Spectral gap of a quantum graph with eight vertices and 14 wires

The wires are AB, AH, BD, CE, CF, CG, DG, EF, FH of length 1; AC, AE, BC, DE, GH of length 3. The Hamiltonian is −d²/dx², with ψ continuous and outgoing slopes that add up to zero at each vertex, so λ₁ = 0. Bound the gap λ₂. Then enclose the next levels.

Bounds are rounded outwards (lower ones down, upper ones up). Percentages and ratios come from the printed bounds.

No single cut disconnects the graph, so rearrangement compares it with a ring of the same length 24: λ₂ ≥ π²/144 ≥ 0.0685.

From above, take ψ linear on each wire, with A = −3, B = 5, C = −1, D = 8, E = −3, F = −4, G = 5, H = −4.

wire | ℓ | ∫ψ′² | ∫ψ | ∫ψ²
AB | 1 | 64 | 1 | 19/3
AC | 3 | 4/3 | −6 | 13
AE | 3 | 0 | −9 | 27
AH | 1 | 1 | −7/2 | 37/3
BC | 3 | 12 | 6 | 21
BD | 1 | 9 | 13/2 | 43
CE | 1 | 4 | −2 | 13/3
CF | 1 | 9 | −5/2 | 7
CG | 1 | 36 | 2 | 7
DE | 3 | 121/3 | 15/2 | 49
DG | 1 | 9 | 13/2 | 43
EF | 1 | 1 | −7/2 | 37/3
FH | 1 | 0 | −4 | 16
GH | 3 | 27 | 3/2 | 21
all | 24 | 641/3 | 1/2 | 847/3

With its mean removed, λ₂ ≤ (641/3)/(847/3 − (1/2)²/24) = 20512/27103 ≤ 0.7569.

On all such functions, ∫ψ′² − 0.75∫ψ² has the diagonal (0.6667, 1.083, 1.417, 1.083, 0.6667, 2.25, 1.083, 1.083) and the off-diagonals −1.125 for ℓ = 1 and −0.7083 for ℓ = 3. Of its pivots 0.667, −0.815, 5.11, 1.29, 1.33, 0.772, 0.331, 0.077, one is negative, so these functions' gap exceeds 0.75. The rest of a general ψ vanishes at the vertices, adds its energy without a cross term, and costs at least π²/9. By Cauchy–Schwarz, 1/λ₂ ≤ 1/0.75 + 9/π², so λ₂ ≥ 0.4453. Dividing the wires into equal elements, the same two arguments give:

length | nodes | lower | upper | width/upper | time
1 | 18 | 0.563 | 0.598 | 5.9% | 1 ms
1/2 | 42 | 0.5684 | 0.5768 | 1.5% | 2 ms
1/4 | 90 | 0.5695 | 0.5717 | 0.38% | 5 ms
1/8 | 186 | 0.56984 | 0.57036 | 0.091% | 20 ms

On a wire of length ℓ, a solution of energy k² is fixed by its end values, which allows an exact count. The number of levels below k² is Σ⌊kℓ/π⌋ plus the number of negative Gaussian pivots of the vertex matrix with diagonal Σ cot kℓ and off-diagonals −1/sin kℓ.

Here every kℓ is below π, so only the pivots count.

k | pivots, A to H | count
0.75493 | 0.462, −3.32, 6.69, 1.09, 1.51, 1.84, 0.041, 0.0011 | 1
0.75494 | 0.461, −3.32, 6.68, 1.09, 1.51, 1.84, 0.041, −0.00019 | 2

The count alone gives 0.569919 ≤ λ₂ ≤ 0.569935, and its lower bound is 8.3 times the first one.

The same count encloses the next levels, here beside Friedlander's lower bound (nπ/48)² and the levels ((n − 1)π/24)² of an interval, which are no bound in general.

n | Friedlander | interval | lower | upper
3 | 0.0385 | 0.0685 | 0.5846 | 0.5848
4 | 0.0685 | 0.154 | 0.6404 | 0.6405
5 | 0.107 | 0.274 | 0.8370 | 0.8371
6 | 0.154 | 0.428 | 0.9861 | 0.9862
7 | 0.209 | 0.617 | 1.303 | 1.305
8 | 0.274 | 0.840 | 1.796 | 1.798
9 | 0.346 | 1.10 | 2.453 | 2.454
10 | 0.428 | 1.39 | 2.776 | 2.778
11 | 0.518 | 1.71 | 3.470 | 3.471
12 | 0.616 | 2.07 | 3.731 | 3.733